³²Si in the d5/2–s1/2–d3/2 shell model with a Gaussian force

³²Si is modelled as six protons and ten neutrons outside an inert ¹⁶O core, in the finite basis of the orbits 0d5/2, 1s1/2 and 0d3/2 at ε = 0, 0.9 and 5.1 MeV. They interact only through the force v exp(−r₁₂²/(0.8 b)²), for oscillator orbitals of length b, with v = −48, −32, −8 and 20 MeV in triplet-even, singlet-even, triplet-odd and singlet-odd states. Bound the ground-state energy E, the lowest of 7,562 levels.

Bounds are rounded outwards (lower ones down, upper ones up). Gaps come from the printed numbers, and each set of other percentages is rounded to sum to 100%, counting any unlisted rest.

Diagonal elements of the interaction V, in MeV:
d5/2–d5/2, J = 0…5: −1.98, −1.19, −0.71, −1.04, −0.40, −2.24
d5/2–s1/2, J = 2, 3: −0.57, −2.08 (T = 0) and −0.90, −0.17 (T = 1)
d5/2–d3/2, J = 1…4: −3.43, −1.78, −0.85, −2.24 (T = 0) and −0.29, −0.46, −0.12, −1.22 (T = 1)
s1/2–s1/2, J = 0, 1: −1.65, −2.47
s1/2–d3/2, J = 1, 2: −2.08, −1.08 (T = 0) and −0.17, −0.66 (T = 1)
d3/2–d3/2, J = 0…3: −1.42, −1.11, −0.43, −1.82
Between J = 0 pairs in d5/2, s1/2, d3/2, V ≈ [−1.98, −0.61, −1.38; −0.61, −1.65, −0.49; −1.38, −0.49, −1.42].

Average over all determinants of protons (d5/2)⁶, neutrons (d5/2)⁶ (s1/2)² (d3/2)². Pair counts times means of the unrounded V, isospin 0 then 1, are 21·(−1.6887) + 45·(−0.6057) for d5/2–d5/2, 6·(−1.4544) + 18·(−0.4764) for d5/2–s1/2, 6·(−1.8859) + 18·(−0.6250) for d5/2–d3/2, 1·(−1.6464) for s1/2–s1/2, 4·(−0.4764) for s1/2–d3/2 and 1·(−0.5929) for d3/2–d3/2. With Σε = 12, this centroid gives E ≤ −94.73.

H is the sum over 120 pairs of V + (ε₁ + ε₂)/15, whose lowest eigenvalues, with their (J, T), are at least −4.939 (1, 0), −3.235 (0, 1), −3.004 (3, 0), −2.801 (2, 0), −2.668 (1, 0), −2.241 (5, 0) and −1.901 (4, 0). So E ≥ 120·(−4.939) ≥ −592.68. By Yang's bound one pair state holds at most 16·10/(2·24) = 10/3 pairs, so filling the multiplets gives E ≥ 10·(−4.939) + 10·(−3.235) + (70/3)·(−3.004) + (50/3)·(−2.801) + 10·(−2.668) + (110/3)·(−2.241) + (40/3)·(−1.901) ≥ −332.72.

Minimizing ⟨H⟩ over two-body density matrices that obey necessary conditions gives a lower bound. Coupled to good angular momentum, the matrix has 63 entries, with ⟨T²⟩ ≥ 6. D, Q and G require ⟨O†O⟩ ≥ 0 for O = aa, a†a† and a†a, and T1 and T2 require ⟨O†O + OO†⟩ ≥ 0 for a†a†a† and a†a†a, in blocks labelled by the rank and isospin of O. Where a row's optimum clearly violates a block not yet imposed, one is named. The last row gives up isospin averaging, to fix exactly Z = 6 valence protons.
conditions | blocks, largest size | E ≥ | gap | violated eigenvalue | time
D | 10, 5 | −444.39 | 6624% | G(1, 0): −9.7 | 30 ms
DQ | 20, 5 | −165.90 | 1269% | G(1, 0): −2.6 | 50 ms
DG | 22, 8 | −109.42 | 183% | Q(3, 0): −0.22 | 70 ms
DQG | 32, 8 | −105.19 | 101% | T2(3/2, 1/2): −0.18 | 80 ms
+T1 | 45, 22 | −104.74 | 93% | T2(5/2, 1/2): −0.11 | 0.2 s
+T2 | 60, 66 | −102.52 | 50% | – | 0.9 s
+sharp Z | 64, 130 | −100.27 | 6.5% | – | 15 s
From above, Hartree–Fock (0.1 s) gives −97.51 and diagonalization (7,562 states, 1 s) gives −99.93. So −100.27 ≤ E ≤ −99.93 MeV, with the lower bound from the +sharp Z row, whose own certificate isn't printed. Gaps to that upper bound are shares of 5.20 MeV, the trial state's gain below the centroid.

In the trial state, the DQG certificate's squares make up its gap of 5.26 MeV (G 79%, Q 19%, D 2%). Of its 12 G blocks, these matter most. Listed, from unrounded values, are the lowest eigenvalue at the DQ optimum, the MeV lost if the block is dropped, its squares' value in the trial state, and the main transitions in its leading square.
block | eigenvalue | loss | value | transitions
(1, 0) | −2.59 | 6.5 | 0.13 | 52% d5/2→d5/2, 36% d3/2→d5/2, 9% s1/2→s1/2
(2, 0) | −1.83 | 2.1 | 0.60 | 41% d3/2→d5/2, 37% d3/2→s1/2, 9% d3/2→d3/2
(3, 0) | −2.41 | 1.7 | 0.44 | 59% d3/2→d5/2, 23% d3/2→d3/2, 10% d5/2→d5/2
(1, 1) | −0.58 | 1.3 | 2.24 | 53% d3/2→d5/2, 17% d5/2→d5/2, 14% s1/2→s1/2
(2, 1) | −0.46 | 0.47 | 0.71 | 27% d3/2→s1/2, 27% s1/2→d5/2, 20% d3/2→d5/2

The orbits' occupations (uncertified), and the number of pairs in the fullest J = 0 isotriplet, with I the total spin:
optimum | d5/2 | s1/2 | d3/2 | pairs | ⟨I²⟩
DQ | 8.98 | 3.02 | 4.00 | 21.71 | −239.0
DQG | 9.78 | 3.07 | 3.15 | 2.56 | 0.1
+T1 | 9.66 | 3.08 | 3.26 | 2.51 | 0.1
+T2 | 10.26 | 3.15 | 2.59 | 2.82 | 1.7
Hartree–Fock | 10.45 | 3.24 | 2.31 | 2.44 | 11.3
diagonalization | 10.29 | 3.33 | 2.37 | 2.92 | 0.0

The lowest level of each of these spins, with the same H, has these two lower bounds and upper bound:
I | DQG | +T2, proton number fixed exactly | E ≤
0 | −105.18 | −100.27 | −99.93
2 | −104.81 | −99.78 | −98.82
4 | −103.76 | −98.45 | −97.22
6 | −102.02 | −96.01 | −94.85
8 | −99.53 | −92.36 | −91.70
10 | −95.88 | −86.90 | −86.80
Above the I = 0 level, I = 2 lies at 0.15 to 1.45, I = 4 lies at 1.48 to 3.05 and I = 6 lies at 3.92 to 5.42 MeV, and I = 8 and 10 lie above it too.